Ising triangular tube, with J₁, J₂, J₃, J₄, J₅ and h

Each cell of an infinite triangular tube has spins a, b and c, each ±1. A prime marks a spin of the previous cell. The energy is the sum over cells of w = J₁(ab + bc + ac) + J₂(aa′ + bb′ + cc′) + J₃(ba′ + cb′ + ac′) + J₄abc + J₅(aba′b′ + bcb′c′ + aca′c′) − h(a + b + c). Bound the least energy per cell, E₀, over all sequences, for (J₁, J₂, J₃, J₄, J₅, h) = (2, −2, 2, 2, 2, 1), (1, 2, 1, 1, −2, 3) and (−5, 4, 5, 4, −2, 11).

A sequence is a walk v → v′ on 8 states, the last cell, and w(x) is the cost of appending x. For any function u, u(v′) − u(v) telescopes, so E₀ ≥ min [w + u(v′) − u(v)] over all steps. Any cycle's mean cost is an upper bound, and the best u reaches the minimum mean cycle.

For (2, −2, 2, 2, 2, 1), no step is cheaper than appending +−+ to +−−, so E₀ ≥ −2 − 2 − 6 − 2 − 2 − 1 = −15. Let fₖ(v) = min [w + fₖ₋₁(v′)], with f₀ = 0, be the least cost of k steps from v.

v | w(+++) | w(++−) | w(+−+) | w(+−−) | w(−++) | w(−+−) | w(−−+) | w(−−−) | f₁ | f₂ | f₃ | f₄
+++ | 11 | −7 | −7 | −1 | −7 | −1 | −1 | 13 | −7 | −16 | −31 | −40
++− | 3 | −7 | −7 | −9 | 1 | −1 | 15 | 5 | −9 | −24 | −33 | −48
+−+ | 3 | 1 | −7 | −1 | −7 | 15 | −9 | 5 | −9 | −24 | −33 | −48
+−− | 3 | −7 | −15 | −1 | 9 | 7 | −1 | 5 | −15 | −24 | −39 | −48
−++ | 3 | −7 | 1 | 15 | −7 | −9 | −1 | 5 | −9 | −24 | −33 | −48
−+− | 3 | −15 | 9 | −1 | −7 | −1 | 7 | 5 | −15 | −24 | −39 | −48
−−+ | 3 | 9 | −7 | 7 | −15 | −1 | −1 | 5 | −15 | −24 | −39 | −48
−−− | 11 | −7 | −7 | −1 | −7 | −1 | −1 | 13 | −7 | −16 | −31 | −40

Cutting the walk into free pieces of k steps gives E₀ ≥ min fₖ/k = −15, −12, −13, −12. Karp's algorithm finds the cycle (++− +−− +−+ −−+ −++ −+−), which gives E₀ ≤ −12, leaving gaps of 12%, 0, 4.0%, 0. Gaps are relative to the full range of the energy per cell, from the minimum to the maximum mean cycle, 25. Take u = min [fₖ + 12k] over k = 0 to 4. Then no excess Δ = w + u(v′) − u(v) + 12 is negative:

v | u | Δ(+++) | Δ(++−) | Δ(+−+) | Δ(+−−) | Δ(−++) | Δ(−+−) | Δ(−−+) | Δ(−−−)
+++ | 0 | 23 | 5 | 5 | 8 | 5 | 8 | 8 | 25
++− | 0 | 15 | 5 | 5 | 0 | 13 | 8 | 24 | 17
+−+ | 0 | 15 | 13 | 5 | 8 | 5 | 24 | 0 | 17
+−− | −3 | 18 | 8 | 0 | 11 | 24 | 19 | 11 | 20
−++ | 0 | 15 | 5 | 13 | 24 | 5 | 0 | 8 | 17
−+− | −3 | 18 | 0 | 24 | 11 | 8 | 11 | 19 | 20
−−+ | −3 | 18 | 24 | 8 | 19 | 0 | 11 | 11 | 20
−−− | 0 | 23 | 5 | 5 | 8 | 5 | 8 | 8 | 25

Δ vanishes along −+− → ++− → +−− → +−+ → −−+ → −++ → −+−, which repeats (++− +−− +−+ −−+ −++ −+−), so E₀ = J₂ − J₁ − 3J₃ − J₅ = −12. No other cycle ties. A cheapest fault, …(++− +−− +−+ −−+ −++ −+−) ++− +−+ −−+ −++ −+− (++− +−− +−+ −−+ −++ −+−)…, pays 5 on ++− → +−+. Now vary h ≥ 0 alone. As E₀ is concave, certificates at the crossings and limits (not shown) prove the whole table.

a ground state | E₀ | range
(++− +−− +−+ −−+ −++ −+−) | −12 | 0 ≤ h ≤ 6
(+++ ++−) | −2h | 6 ≤ h ≤ 14
(+++) | 14 − 3h | h ≥ 14

For (1, 2, 1, 1, −2, 3), no step is cheaper than appending +++ to −−−, so E₀ ≥ 3 − 6 − 3 + 1 − 6 − 9 = −20.

v | w(+++) | w(++−) | w(+−+) | w(+−−) | w(−++) | w(−+−) | w(−−+) | w(−−−) | f₁ | f₂ | f₃ | f₄
+++ | −2 | 0 | 0 | 2 | 0 | 2 | 2 | −4 | −4 | −24 | −28 | −48
++− | 0 | −6 | −6 | 4 | −2 | 8 | −8 | 10 | −8 | −24 | −32 | −48
+−+ | 0 | −2 | −6 | 8 | −6 | −8 | 4 | 10 | −8 | −24 | −32 | −48
+−− | −6 | 0 | −4 | 2 | −16 | 6 | 2 | 16 | −16 | −24 | −40 | −48
−++ | 0 | −6 | −2 | −8 | −6 | 4 | 8 | 10 | −8 | −24 | −32 | −48
−+− | −6 | −4 | −16 | 2 | 0 | 2 | 6 | 16 | −16 | −24 | −40 | −48
−−+ | −6 | −16 | 0 | 6 | −4 | 2 | 2 | 16 | −16 | −24 | −40 | −48
−−− | −20 | −6 | −6 | 8 | −6 | 8 | 8 | 14 | −20 | −24 | −44 | −48

So E₀ ≥ min fₖ/k = −20, −12, −44/3, −12. Karp's algorithm finds the cycle (+++ −−−), which gives E₀ ≤ −12, leaving gaps of 31%, 0, 10%, 0. Gaps are relative to the full range, 26. Take u = min [fₖ + 12k] over k = 0 to 4. Then no excess Δ = w + u(v′) − u(v) + 12 is negative:

v | u | Δ(+++) | Δ(++−) | Δ(+−+) | Δ(+−−) | Δ(−++) | Δ(−+−) | Δ(−−+) | Δ(−−−)
+++ | 0 | 10 | 12 | 12 | 10 | 12 | 10 | 10 | 0
++− | 0 | 12 | 6 | 6 | 12 | 10 | 16 | 0 | 14
+−+ | 0 | 12 | 10 | 6 | 16 | 6 | 0 | 12 | 14
+−− | −4 | 10 | 16 | 12 | 14 | 0 | 18 | 14 | 24
−++ | 0 | 12 | 6 | 10 | 0 | 6 | 12 | 16 | 14
−+− | −4 | 10 | 12 | 0 | 14 | 16 | 14 | 18 | 24
−−+ | −4 | 10 | 0 | 16 | 18 | 12 | 14 | 14 | 24
−−− | −8 | 0 | 14 | 14 | 24 | 14 | 24 | 24 | 26

Δ vanishes along −−− → +++ → −−−, which repeats (+++ −−−), so E₀ = 3J₁ − 3J₂ − 3J₃ + 3J₅ = −12. The only other such cycles, (++− −−+), (+−+ −+−) and (+−− −++), share no state with it or each other, so there is no residual entropy. Now vary J₄ alone.

a ground state | E₀ | range
(+++) | J₄ − 3 | J₄ ≤ −9
(+++ −−−) | −12 | −9 ≤ J₄ ≤ 7
(++−) | −5 − J₄ | J₄ ≥ 7

For (−5, 4, 5, 4, −2, 11), no step is cheaper than appending +++ to −−−, so E₀ ≥ −15 − 12 − 15 + 4 − 6 − 33 = −77.

v | w(+++) | w(++−) | w(+−+) | w(+−−) | w(−++) | w(−+−) | w(−−+) | w(−−−) | f₁ | f₂ | f₃ | f₄
+++ | −23 | 1 | 1 | 13 | 1 | 13 | 13 | −19 | −23 | −96 | −119 | −192
++− | −33 | −9 | −17 | 11 | 3 | 31 | 7 | 7 | −33 | −70 | −129 | −166
+−+ | −33 | 3 | −9 | 31 | −17 | 7 | 11 | 7 | −33 | −70 | −129 | −166
+−− | −51 | 1 | −19 | 21 | −23 | 33 | 13 | 25 | −51 | −74 | −147 | −170
−++ | −33 | −17 | 3 | 7 | −9 | 11 | 31 | 7 | −33 | −70 | −129 | −166
−+− | −51 | −19 | −23 | 13 | 1 | 21 | 33 | 25 | −51 | −74 | −147 | −170
−−+ | −51 | −23 | 1 | 33 | −19 | 13 | 21 | 25 | −51 | −74 | −147 | −170
−−− | −77 | −17 | −17 | 31 | −17 | 31 | 31 | 35 | −77 | −100 | −173 | −196

So E₀ ≥ min fₖ/k = −77, −50, −173/3, −49. Karp's algorithm finds the cycle (+++ −−−), which gives E₀ ≤ −48, leaving gaps of 35%, 2.4%, 12%, 1.2%. Gaps are relative to the full range, 83. Take u = min [fₖ + 48k] over k = 0 to 4. Then no excess Δ = w + u(v′) − u(v) + 48 is negative:

v | u | Δ(+++) | Δ(++−) | Δ(+−+) | Δ(+−−) | Δ(−++) | Δ(−+−) | Δ(−−+) | Δ(−−−)
+++ | 0 | 25 | 49 | 49 | 58 | 49 | 58 | 58 | 0
++− | 0 | 15 | 39 | 31 | 56 | 51 | 76 | 52 | 26
+−+ | 0 | 15 | 51 | 39 | 76 | 31 | 52 | 56 | 26
+−− | −3 | 0 | 52 | 32 | 69 | 28 | 81 | 61 | 47
−++ | 0 | 15 | 31 | 51 | 52 | 39 | 56 | 76 | 26
−+− | −3 | 0 | 32 | 28 | 61 | 52 | 69 | 81 | 47
−−+ | −3 | 0 | 28 | 52 | 81 | 32 | 61 | 69 | 47
−−− | −29 | 0 | 60 | 60 | 105 | 60 | 105 | 105 | 83

Δ vanishes along −−− → +++ → −−−, which repeats (+++ −−−), so E₀ = 3J₁ − 3J₂ − 3J₃ + 3J₅ = −48. No other cycle ties. A cheapest fault, …(+++ −−−) +++ +++ −−− (+++ −−−)…, pays 25 on +++ → +++. Now vary J₄ alone.

a ground state | E₀ | range
(+++) | J₄ − 27 | J₄ ≤ −21
(+++ −−−) | −48 | −21 ≤ J₄ ≤ 35
(++− +−+ −++) | −13 − J₄ | J₄ ≥ 35